H₅⁴⁺ as an irregular planar cluster, lowest π state: a lower bound from the local energy, built term by term

An electron moves around these fixed nuclei, with positions (x, y, z) in bohr:
  1: charge 1 at (4.2, 3.3, 0)
  2: charge 1 at (−1.3, −2.2, 0)
  3: charge 1 at (−1.7, 2.9, 0)
  4: charge 1 at (−7, −0.9, 0)
  5: charge 1 at (5.9, −3.1, 0)
E is the lowest level that is odd in z. In atomic units, without the constant repulsion between the nuclei, H = −∇²/2 + V, where V is the sum over the nuclei of −(charge)/(distance from the nucleus). The lowest such state is χ = z times a positive function, as it has no nodes beyond those that its symmetry forces. Since ∇²χ = 0, ∇²(χf) = χΔf, where Δf = ∇²f + 2∇χ·∇f/χ.
A variational calculation with many Gaussians gives E ≈ −0.7412 (computed). The task is to prove a lower bound without a basis set.

Terms that are alike share a coefficient, and are written as sums:
  Σ is over all the nuclei
  Σ_A is over nucleus 1
  Σ_B is over nucleus 2
  Σ_C is over nucleus 3
  Σ_D is over nucleus 4
  Σ_F is over nucleus 5
  Σ_K is over the pair (2, 3), 5.1 apart
  Σ_L is over the pair (2, 4), 5.8 apart
  Σ_M is over the pair (1, 3), 5.9 apart
  Σ_N is over the pair (3, 4), 6.5 apart
  Σ_O is over the pair (1, 5), 6.6 apart
  Σ_P is over the pair (2, 5), 7.3 apart
  Σ_T is over the triple (2, 3, 4)
  Σ_U is over the triple (1, 2, 3)
Inside a sum, a, b and d are the electron's distances from the first, second and third nucleus. So |∇a| = 1 and Δa = 4/a, and c = ∇a·∇b is the cosine of the angle between the directions to the two nuclei. Also r² = x² + y² + z².

The local energy of φ = χ exp(−S) is
  W = Hφ/φ = V + ΔS/2 − |∇S|²/2.
For any state ψ of this symmetry, integration by parts gives ⟨ψ|H − W|ψ⟩ = ∫|∇ψ − ψ∇φ/φ|²/2 ≥ 0, so E ≥ inf W (Barta's inequality). Here S must be finite inside the region. It may have cusps, but no kink across a surface, which would add a delta function to W. W is concave in the coefficients of S, so optimizing them is a convex problem with one constraint for each configuration, and only a few constraints are active. Adding a multiple of f to S changes W at the rate Δf/2 − ∇S·∇f. It can raise the best bound by at most its coefficient times the sum of these rates, weighted by the active constraints' Lagrange multipliers. Limits are for ε → 0⁺. Where W diverges, the constraint is that its leading coefficient is not negative, and the rates are those of that coefficient. The rates use the printed coefficients. Multipliers and optimized values are only computed. The multipliers add up to 1, apart from those where W diverges, and negligible ones are left out. “Proved” means that W ≥ the bound was verified for all configurations by interval arithmetic on boxes, with 1/r as a coordinate far away, and with each pole bounded through its coefficient. Proved bounds are rounded down, and the gaps and their percentages come from the bounds and E as printed.

Start with S = α Σ_A(a) + β Σ_B(a) + γ Σ_C(a) + δ Σ_D(a) + η Σ_F(a), a product of orbitals on all the nuclei. W's poles at the nuclei must not be negative, so α ≥ 1/2, β ≥ 1/2, γ ≥ 1/2, δ ≥ 1/2 and η ≥ 1/2. But far away all the ∇a are parallel, so |∇S|² tends to at least 25/4, and the best bound is only −25/8. S needs each cusp only near its own nucleus.

Each new term comes from a scan of simple ones, with additive constants sized from the variational calculation. Every candidate in turn is added, with all the coefficients roughly optimized, and one is picked by how close its bound comes to the computed E, with a penalty for a long formula. The other candidates shown are sampled afterwards, favouring those that gain, but leaving out any that beat it or nearly tie. Pairs of the candidates shown are tried too, though some may be skipped. A pair is kept only if it looks clearly better than those tried that include the term picked and have no tiny coefficient. The search also tries dropping a term that it added earlier, or changing any additive constant in it. These tries are reported only when they are adopted.

Round 1. About 380 candidates are tried for a term ζf, including these:
  f = ln(Σ(exp(−0.4a))), for which, with m for the sum, ∇m = Σ((−0.4 exp(−0.4a))∇a), Δm = Σ((0.16 − 1.6/a) exp(−0.4a)) and Δf = Δm/m − |∇m|²/m².
  f = Σ_N(ln(a² + b²)), Δf = Σ_N(20/(a² + b²) − 4a²/(a² + b²)² − 4b²/(a² + b²)² − 8abc/(a² + b²)²).
  f = Σ_U(1/(a + b + d)).
  f = Σ_P(ab/(1 + a + b)), Δf = Σ_P(4a/(b(1 + a + b)) + 4b/(a(1 + a + b)) + 2c/(1 + a + b) − 2a(3 + c)/(1 + a + b)² − 2b(3 + c)/(1 + a + b)² + 4ab(1 + c)/(1 + a + b)³).
  f = y/(10 + r²)², Δf = 24r²y/(10 + r²)⁴ − 28y/(10 + r²)³.
  f = Σ_N(a/(a + b)), Δf = Σ_N(4/(a(a + b)) − 2(3 + c)/(a + b)² − 4a/(b(a + b)²) + 4a(1 + c)/(a + b)³).
With all the coefficients optimized again:
  f | best ζ | bound
  ln(Σ(exp(−0.4a))) | −1.4 | −0.762
  Σ_N(ln(a² + b²)) | no gain (meaning under about 1% of what is left to gain)
  Σ_U(1/(a + b + d)) | −54 | −1.969
  Σ_P(ab/(1 + a + b)) | 1.5 | −1.564
  y/(10 + r²)² | no gain
  Σ_N(a/(a + b)) | no gain
Keep ln(Σ(exp(−0.4a))), so that S = α Σ_A(a) + β Σ_B(a) + γ Σ_C(a) + δ Σ_D(a) + η Σ_F(a) + ζ ln(Σ(exp(−0.4a))).
With ζ = −1.39, η = 0.02, δ = 0.04, γ = 0.115, β = 0.15 and α = 0.068, E ≥ −0.763 is proved, which leaves a gap of 0.022 to the computed E.

Round 2. About 350 candidates are tried for a term κf, including these:
  f = √(30 + r²), Δf = 5/√(30 + r²) − r²/((30 + r²)√(30 + r²)).
  f = Σ_D(ln(1 + a)), Δf = Σ_D(4/(a(1 + a)) − 1/(1 + a)²).
  f = Σ_M((a − b)³), Δf = Σ_M(−12a²/b + 48a + 12b²/a − 48b − 12ac + 12bc).
  f = Σ_D(ln(10 + a)), Δf = Σ_D(4/(a(10 + a)) − 1/(10 + a)²).
  f = Σ_T(abd/(a + b + d)²).
  f = Σ_F(a²/(10 + a)), Δf = Σ_F(10/(10 + a) − 8a/(10 + a)² + 2a²/(10 + a)³).
With all the coefficients optimized again:
  f | best κ | bound
  √(30 + r²) | 0.31 | −0.7574
  Σ_D(ln(1 + a)) | no gain
  Σ_M((a − b)³) | 0.00011 | −0.7617
  Σ_D(ln(10 + a)) | −0.84 | −0.7618
  Σ_T(abd/(a + b + d)²) | no gain
  Σ_F(a²/(10 + a)) | no gain
Keep √(30 + r²), so that S = α Σ_A(a) + β Σ_B(a) + γ Σ_C(a) + δ Σ_D(a) + η Σ_F(a) + ζ ln(Σ(exp(−0.4a))) + κ√(30 + r²).
With κ = 0.3, ζ = −1.67, η = −0.03, δ = 0.006, γ = 0.035, β = 0.04 and α = −0.008, E ≥ −0.7578 is proved, which leaves a gap of 0.017.
At the optimum, the active constraints are:
  (1) (0.28, 0.32, 2.87), 4.1 from nucleus 2: multiplier 0.341
  (2) (−2.8, 0.1, 1.3), 3.0 from nucleus 2: multiplier 0.24
  (3) (−1.5, −4.6, 0), 2.4 from nucleus 2: multiplier 0.22
  (4) (−0.6, 4.9, 0), 2.3 from nucleus 3: multiplier 0.19
  (5) (6.4, 2.5, 0), 2.3 from nucleus 1: multiplier 0.009

Round 3. About 350 candidates are tried for a term νf, including these:
  f = ln(Σ_A(exp(−0.5a)) + Σ_B(exp(−0.5a)) + Σ_C(exp(−0.5a)) + Σ_D(exp(−0.5a)) + 1.5 Σ_F(exp(−0.5a))).
  f = Σ_M(ab/(a + b)), Δf = Σ_M(4a/(b(a + b)) + 4b/(a(a + b)) + 2c/(a + b) − 2a(3 + c)/(a + b)² − 2b(3 + c)/(a + b)² + 4ab(1 + c)/(a + b)³).
  f = Σ_K(ln(3 + (a − b)²)), Δf = Σ_K(8(a − b)/(a(3 + (a − b)²)) − 8(a − b)/(b(3 + (a − b)²)) + 4(1 − c)/(3 + (a − b)²) + 8(a − b)²(c − 1)/(3 + (a − b)²)²).
  f = Σ_N(a/(a + b)).
  f = Σ_L(a/(a + b)), Δf = Σ_L(4/(a(a + b)) − 2(3 + c)/(a + b)² − 4a/(b(a + b)²) + 4a(1 + c)/(a + b)³).
  f = ln(1.5 Σ_A(exp(−0.6a)) + Σ_B(exp(−0.6a)) + Σ_C(exp(−0.6a)) + Σ_D(exp(−0.6a)) + Σ_F(exp(−0.6a))).
  f = Σ_P((a − b)²/(a + b)²), Δf = Σ_P(8(a − b)/(a(a + b)²) − 8(a − b)/(b(a + b)²) + 4(1 − c)/(a + b)² − 8(a − b)²/(a(a + b)³) − 8(a − b)²/(b(a + b)³) + 12(1 + c)(a − b)²/(a + b)⁴).
With all the coefficients optimized again:
  f | rates at (1), (2), (3), (4), (5) | weighted sum | best ν | bound
  ln(Σ_A(exp(−0.5a)) + Σ_B(exp(−0.5a)) + Σ_C(exp(−0.5a)) + Σ_D(exp(−0.5a)) + 1.5 Σ_F(exp(−0.5a))) | 0.052, −0.098, 0.053, −0.011, 0.0046 | 0.0038 | 0.96 | −0.7543
  Σ_M(ab/(a + b)) | −0.0000014, 0.18, −0.28, 0.013, 0.013 | −0.016 | no gain
  Σ_K(ln(3 + (a − b)²)) | 0.46, 0.83, −0.20, −0.24, 0.079 | 0.27 | 0.0049 | −0.7568
  Σ_N(a/(a + b)) | 0.00038, −0.0021, −0.014, 0.0089, −0.0060 | −0.0018 | −0.21 | −0.7572
  Σ_L(a/(a + b)) | 0.00061, −0.0032, −0.0057, −0.0070, −0.0027 | −0.0032 | −0.36 | −0.7566
  ln(1.5 Σ_A(exp(−0.6a)) + Σ_B(exp(−0.6a)) + Σ_C(exp(−0.6a)) + Σ_D(exp(−0.6a)) + Σ_F(exp(−0.6a))) | 0.077, −0.098, 0.047, −0.016, −0.029 | 0.0098 | 0.36 | −0.7546
  Σ_P((a − b)²/(a + b)²) | 0.021, −0.029, 0.038, 0.0095, −0.015 | 0.010 | 0.072 | −0.7570
Keep ln(Σ_A(exp(−0.5a)) + Σ_B(exp(−0.5a)) + Σ_C(exp(−0.5a)) + Σ_D(exp(−0.5a)) + 1.5 Σ_F(exp(−0.5a))), so that S = α Σ_A(a) + β Σ_B(a) + γ Σ_C(a) + δ Σ_D(a) + η Σ_F(a) + ζ ln(Σ(exp(−0.4a))) + κ√(30 + r²) + ν ln(Σ_A(exp(−0.5a)) + Σ_B(exp(−0.5a)) + Σ_C(exp(−0.5a)) + Σ_D(exp(−0.5a)) + 1.5 Σ_F(exp(−0.5a))).
With ν = 1, κ = 0.4, ζ = −3.23, η = −0.06, δ = −0.05, γ = 0.002, β = −0.007 and α = −0.068, E ≥ −0.7547 is proved, which leaves a gap of 0.014.
At the optimum, the active constraints are:
  (1) (−0.6, −1.3, 3.3), 3.5 from nucleus 2: multiplier 0.39
  (2) (−2.8, −0.5, 1.2), 2.6 from nucleus 2: multiplier 0.22
  (3) (−1.2, 5, 0), 2.2 from nucleus 3: multiplier 0.22
  (4) (2.3, −0.8, 0), 3.9 from nucleus 2: multiplier 0.1
  (5) (−1.9, −4.4, 0), 2.3 from nucleus 2: multiplier 0.07

Round 4. About 340 candidates are tried for a term τf, including these:
  f = ln(Σ_A(exp(−0.4a)) + Σ_B(exp(−0.4a)) + 0.5 Σ_C(exp(−0.4a)) + Σ_D(exp(−0.4a)) + Σ_F(exp(−0.4a))).
  f = Σ_D(a²/(3 + a)), Δf = Σ_D(10/(3 + a) − 8a/(3 + a)² + 2a²/(3 + a)³).
  f = ln(Σ_A(exp(−0.4a)) + Σ_B(exp(−0.4a)) + Σ_C(exp(−0.4a)) + 0.5 Σ_D(exp(−0.4a)) + Σ_F(exp(−0.4a))).
  f = y²/(30 + r²), Δf = 2/(30 + r²) − 18y²/(30 + r²)² + 8r²y²/(30 + r²)³.
With all the coefficients optimized again:
  f | rates at (1), (2), (3), (4), (5) | weighted sum | best τ | bound
  ln(Σ_A(exp(−0.4a)) + Σ_B(exp(−0.4a)) + 0.5 Σ_C(exp(−0.4a)) + Σ_D(exp(−0.4a)) + Σ_F(exp(−0.4a))) | 0.0595, −0.115, 0.0389, −0.0942, 0.0239 | −0.0013 | no gain
  Σ_D(a²/(3 + a)) | −0.0993, 0.536, −0.313, −0.107, −0.00203 | −0.00051 | no gain
  ln(Σ_A(exp(−0.4a)) + Σ_B(exp(−0.4a)) + Σ_C(exp(−0.4a)) + 0.5 Σ_D(exp(−0.4a)) + Σ_F(exp(−0.4a))) | 0.0630, −0.105, 0.00566, −0.0858, 0.0280 | −0.0039 | −2.2 | −0.7504
  y²/(30 + r²) | 0.012, 0.024, −0.12, 0.019, −0.11 | −0.022 | −0.11 | −0.7528
Keep ln(Σ_A(exp(−0.4a)) + Σ_B(exp(−0.4a)) + Σ_C(exp(−0.4a)) + 0.5 Σ_D(exp(−0.4a)) + Σ_F(exp(−0.4a))), so that S = α Σ_A(a) + β Σ_B(a) + γ Σ_C(a) + δ Σ_D(a) + η Σ_F(a) + ζ ln(Σ(exp(−0.4a))) + κ√(30 + r²) + ν ln(Σ_A(exp(−0.5a)) + Σ_B(exp(−0.5a)) + Σ_C(exp(−0.5a)) + Σ_D(exp(−0.5a)) + 1.5 Σ_F(exp(−0.5a))) + τ ln(Σ_A(exp(−0.4a)) + Σ_B(exp(−0.4a)) + Σ_C(exp(−0.4a)) + 0.5 Σ_D(exp(−0.4a)) + Σ_F(exp(−0.4a))).
With τ = −2.2, ν = 1.5, κ = 0.5, ζ = −1.87, η = −0.07, δ = 0.002, γ = −0.073, β = −0.1028 and α = −0.071, E ≥ −0.7508 is proved, which leaves a gap of 0.0096.
At the optimum, the active constraints are:
  (1) (−0.6, −1.8, 3.4), 3.5 from nucleus 2: multiplier 0.51
  (2) (−1.1, 4.9, 0), 2.1 from nucleus 3: multiplier 0.21
  (3) (−3.1, −0.2, 0), 2.7 from nucleus 2: multiplier 0.13
  (4) (0.3, −1.1, 0), 1.9 from nucleus 2: multiplier 0.09
  (5) (−4.4, −0.2, 1.4), 3.0 from nucleus 4: multiplier 0.04
  (6) (2.7, −1.2, 0), 3.7 from nucleus 5: multiplier 0.02

Round 5. About 330 candidates are tried for a term ξf, including these:
  f = Σ_N((a − b)²), Δf = Σ_N(20 − 8a/b − 8b/a − 4c).
  f = ln(0.5 Σ_A(exp(−0.4a)) + Σ_B(exp(−0.4a)) + Σ_C(exp(−0.4a)) + Σ_D(exp(−0.4a)) + Σ_F(exp(−0.4a))).
  f = Σ_F(ln(30 + a²)), Δf = Σ_F(10/(30 + a²) − 4a²/(30 + a²)²).
  f = Σ_A(ln(10 + a)), Δf = Σ_A(4/(a(10 + a)) − 1/(10 + a)²).
  f = Σ_O(1/(a + b)), Δf = Σ_O(−4/(a(a + b)²) − 4/(b(a + b)²) + 4(1 + c)/(a + b)³).
  f = Σ_L((a − b)²/(a + b)²), Δf = Σ_L(8(a − b)/(a(a + b)²) − 8(a − b)/(b(a + b)²) + 4(1 − c)/(a + b)² − 8(a − b)²/(a(a + b)³) − 8(a − b)²/(b(a + b)³) + 12(1 + c)(a − b)²/(a + b)⁴).
With all the coefficients optimized again:
  f | rates at (1), (2), (3), (4), (5), (6) | weighted sum | best ξ | bound
  Σ_N((a − b)²) | 1.25, −6.18, 3.57, −0.775, 1.26, −0.159 | −0.22 | no gain
  ln(0.5 Σ_A(exp(−0.4a)) + Σ_B(exp(−0.4a)) + Σ_C(exp(−0.4a)) + Σ_D(exp(−0.4a)) + Σ_F(exp(−0.4a))) | 0.0776, −0.0121, −0.141, −0.173, −0.0932, −0.0990 | −0.0026 | −1.3 | −0.7471
  Σ_F(ln(30 + a²)) | 0.00614, −0.0634, −0.0216, 0.123, −0.0342, 0.160 | −0.000089 | no gain
  Σ_A(ln(10 + a)) | −0.0098, 0.0075, −0.0048, 0.032, −0.010, 0.021 | −0.0011 | −0.99 | −0.7498
  Σ_O(1/(a + b)) | 0.0013, 0.0018, 0.0012, −0.0071, 0.0014, −0.015 | 0.00031 | 0.48 | −0.7503
  Σ_L((a − b)²/(a + b)²) | 0.019, 0.0051, 0.075, −0.11, 0.027, −0.012 | 0.011 | 0.047 | −0.7500
Keep ln(0.5 Σ_A(exp(−0.4a)) + Σ_B(exp(−0.4a)) + Σ_C(exp(−0.4a)) + Σ_D(exp(−0.4a)) + Σ_F(exp(−0.4a))), so that S = α Σ_A(a) + β Σ_B(a) + γ Σ_C(a) + δ Σ_D(a) + η Σ_F(a) + ζ ln(Σ(exp(−0.4a))) + κ√(30 + r²) + ν ln(Σ_A(exp(−0.5a)) + Σ_B(exp(−0.5a)) + Σ_C(exp(−0.5a)) + Σ_D(exp(−0.5a)) + 1.5 Σ_F(exp(−0.5a))) + τ ln(Σ_A(exp(−0.4a)) + Σ_B(exp(−0.4a)) + Σ_C(exp(−0.4a)) + 0.5 Σ_D(exp(−0.4a)) + Σ_F(exp(−0.4a))) + ξ ln(0.5 Σ_A(exp(−0.4a)) + Σ_B(exp(−0.4a)) + Σ_C(exp(−0.4a)) + Σ_D(exp(−0.4a)) + Σ_F(exp(−0.4a))).
With ξ = −1.3, τ = −2.3, ν = 1.7, κ = 0.46, ζ = −0.71, η = −0.07, δ = 0.013, γ = −0.088, β = −0.094 and α = −0.04, E ≥ −0.7473 is proved, which leaves a gap of 0.0061.
At the optimum, the active constraints with the largest multipliers are:
  (1) (−0.8, −1.8, 3.3), 3.4 from nucleus 2: multiplier 0.307
  (2) (−1.05, 2.53, 2.72), 2.8 from nucleus 3: multiplier 0.29
  (3) (−2.3, −0.3, 0), 2.1 from nucleus 2: multiplier 0.17
  (4) (6.4, 4.1, 0), 2.3 from nucleus 1: multiplier 0.1

Round 6. About 320 candidates are tried for a term θf, including these:
  f = Σ_T(abd/(a + b + d)³).
  f = Σ_O(1/(30 + ab)), Δf = Σ_O(−4a/(b(30 + ab)²) − 4b/(a(30 + ab)²) − 2c/(30 + ab)² + 2a²/(30 + ab)³ + 2b²/(30 + ab)³ + 4abc/(30 + ab)³).
  f = Σ_O(b/(3 + a)), Δf = Σ_O(4/(b(3 + a)) − 4b/(a(3 + a)²) − 2c/(3 + a)² + 2b/(3 + a)³).
  f = Σ_T(1/(a + b + d)).
With all the coefficients optimized again:
  f | best θ | bound
  Σ_T(abd/(a + b + d)³) | −1.7 | −0.7460
  Σ_O(1/(30 + ab)) | 8.6 | −0.7462
  Σ_O(b/(3 + a)) | 0.060 | −0.7469
  Σ_T(1/(a + b + d)) | −1.2 | −0.7458
Keep Σ_T(1/(a + b + d)), so that S = α Σ_A(a) + β Σ_B(a) + γ Σ_C(a) + δ Σ_D(a) + η Σ_F(a) + ζ ln(Σ(exp(−0.4a))) + κ√(30 + r²) + ν ln(Σ_A(exp(−0.5a)) + Σ_B(exp(−0.5a)) + Σ_C(exp(−0.5a)) + Σ_D(exp(−0.5a)) + 1.5 Σ_F(exp(−0.5a))) + τ ln(Σ_A(exp(−0.4a)) + Σ_B(exp(−0.4a)) + Σ_C(exp(−0.4a)) + 0.5 Σ_D(exp(−0.4a)) + Σ_F(exp(−0.4a))) + ξ ln(0.5 Σ_A(exp(−0.4a)) + Σ_B(exp(−0.4a)) + Σ_C(exp(−0.4a)) + Σ_D(exp(−0.4a)) + Σ_F(exp(−0.4a))) + θ Σ_T(1/(a + b + d)).
With θ = −1.2, ξ = −1.4, τ = −2.3, ν = 1.5, κ = 0.55, ζ = −0.373, η = −0.083, δ = 0.009, γ = −0.119, β = −0.1304 and α = −0.045, E ≥ −0.7461 is proved, which leaves a gap of 0.0049.

In all, S = −0.045 Σ_A(a) − 0.1304 Σ_B(a) − 0.119 Σ_C(a) + 0.009 Σ_D(a) − 0.083 Σ_F(a) − 0.373 ln(Σ(exp(−0.4a))) + 0.55√(30 + r²) + 1.5 ln(Σ_A(exp(−0.5a)) + Σ_B(exp(−0.5a)) + Σ_C(exp(−0.5a)) + Σ_D(exp(−0.5a)) + 1.5 Σ_F(exp(−0.5a))) − 2.3 ln(Σ_A(exp(−0.4a)) + Σ_B(exp(−0.4a)) + Σ_C(exp(−0.4a)) + 0.5 Σ_D(exp(−0.4a)) + Σ_F(exp(−0.4a))) − 1.4 ln(0.5 Σ_A(exp(−0.4a)) + Σ_B(exp(−0.4a)) + Σ_C(exp(−0.4a)) + Σ_D(exp(−0.4a)) + Σ_F(exp(−0.4a))) − 1.2 Σ_T(1/(a + b + d))
gives E ≥ −0.7461. The gap is 0.66% of the binding energy, −E.